The transverse-field Ising model on a ring of 12 with one edge capped, at Γ = 0.5

With Pauli matrices on 13 sites, H = C − Γ Σ Xᵢ and C = Σ J ZᵢZⱼ over 14 bonds:
J = 1 on 1–2, 1–12, 1–13, 2–3, 2–13, 3–4, 4–5, 5–6, 6–7, 7–8, 8–9, 9–10, 10–11, 11–12
Bound the lowest energy E₀.

Bounds are rounded outwards (lower ones down, upper ones up), and the values g(b) are rounded down before they are summed. Errors come from the printed bounds.

C is least, −12, in 4 configurations, such as {1,3,5,7,9,11} down, which frustrates 2–13. So −12 − 13×0.5 = −18.5 ≤ E₀ ≤ −12. Give each site half of its bonds' energy, of size at most ½Σ|J|. Xᵢ anticommutes with that, so E₀ ≥ −11×√(0.5² + 1²) − 2×√(0.5² + 1.5²) ≥ −15.461. That ignores frustration. Sharing out only 0.8C, and bounding the rest by C's minimum, E₀ ≥ −0.2×12 − 11×√(0.5² + 0.8²) − 2×√(0.5² + 1.2²) ≥ −15.378.

No off-diagonal element is positive, so E₀ ≥ min Hψ/ψ over configurations, for any ψ > 0 (Barta). Take ψ = r^(C/2) with r = 0.53. If flipping site i raises C by 2bᵢ, then Hψ/ψ = Σ g(bᵢ) with g(b) = −b/2 − 0.5×0.53ᵇ, which is at least −1.575 at b = 3, −1.141 at 2, −0.765 at 1, −0.5 at 0, −0.444 at −1, −0.78 at −2, −1.859 at −3. The worst configuration at each value of C:
C | configurations | down spins of the worst | Hψ/ψ
−12 | 4 | {1,3,5,7,9,11} | g(3) + 10g(2) + g(1) + g(0) ≥ −14.25
−10 | 22 | {1,2,3,5,7,9,11} | 10g(2) + g(1) + g(0) + g(−1) ≥ −13.119
−8 | 220 | {2,4,6,8,10} | g(3) + 8g(2) + 2g(0) + g(−1) + g(−2) ≥ −12.927
−6 | 352 | {3,5,7,9,11} | 9g(2) + g(0) + g(−1) + g(−2) + g(−3) ≥ −13.852
−4 | 1320 | {2,4,6,8} | g(3) + 6g(2) + 2g(0) + g(−1) + 3g(−2) ≥ −12.205
−2 | 1254 | {4,6,8,10} | 7g(2) + 2g(0) + 2g(−2) + 2g(−3) ≥ −14.265
0 | 1848 | {2,4,6} | g(3) + 4g(2) + 2g(0) + g(−1) + 5g(−2) ≥ −11.483
2 | 1584 | {4,6,8} | 5g(2) + 2g(0) + 4g(−2) + 2g(−3) ≥ −13.543
4 | 660 | {2,4} | g(3) + 2g(2) + 2g(0) + g(−1) + 7g(−2) ≥ −10.761
6 | 770 | {4,6} | 3g(2) + 2g(0) + 6g(−2) + 2g(−3) ≥ −12.821
8 | 44 | {1} | g(3) + 2g(0) + g(−1) + 9g(−2) ≥ −10.039
10 | 112 | {4} | g(2) + 2g(0) + 8g(−2) + 2g(−3) ≥ −12.099
14 | 2 | {} | 11g(−2) + 2g(−3) ≥ −12.298
So Barta's bound is E₀ ≥ −14.265.

The eigenvector certifies −13.29662 ≤ E₀ ≤ −13.29661. It has mean X ≈ 0.33, and weight ≈ 0.79 on the 4 minima of C. Optimized Barta and Rayleigh bounds, with sizes counted after symmetry, and errors from that upper end relative to the 1.29661 that it gains below −12:
  log ψ ∝ C (1 parameter): −14.246 (73%) and −12.671 (48%)
  a weight per bond (8 parameters): −13.954 (51%) and −12.786 (39%)
  + ZᵢZⱼ at distance 2 (15 parameters, 0.1 s): −13.468 (13%) and −13.152 (11%)
  + all ZᵢZⱼ (42 parameters, 0.2 s): −13.349 (4.0%) and −13.273 (1.8%)
  + any function of each bᵢ (43 parameters, 0.2 s): −13.348 (4.0%) and −13.273 (1.8%)
Minimizing ⟨H⟩ subject only to ⟨O†O⟩ ≥ 0 needs no enumeration. It gives −13.640 (26%; 133 moments) with O spanned by 1 and single Paulis, −13.545 (19%; 251 moments) with bond ZZ too and −13.310 (1.0%; 1423 moments, 1 s) with all bond strings.

The two simple lower bounds at other fields, each retuned, with wC shared out among the sites and the rest bounded by C's minimum:
Γ | w | anticommutation ≥ | r | Barta ≥ | E₀ ≤
0.25 | 0.4 | −13.69 | 0.414 | −12.80 | −12.44
1 | 1 | −19.17 | 0.666 | −18.40 | −16.48
3 | 1 | −41.50 | 0.852 | −41.22 | −40.13
10 | 1 | −130.78 | 0.9516 | −130.69 | −130.34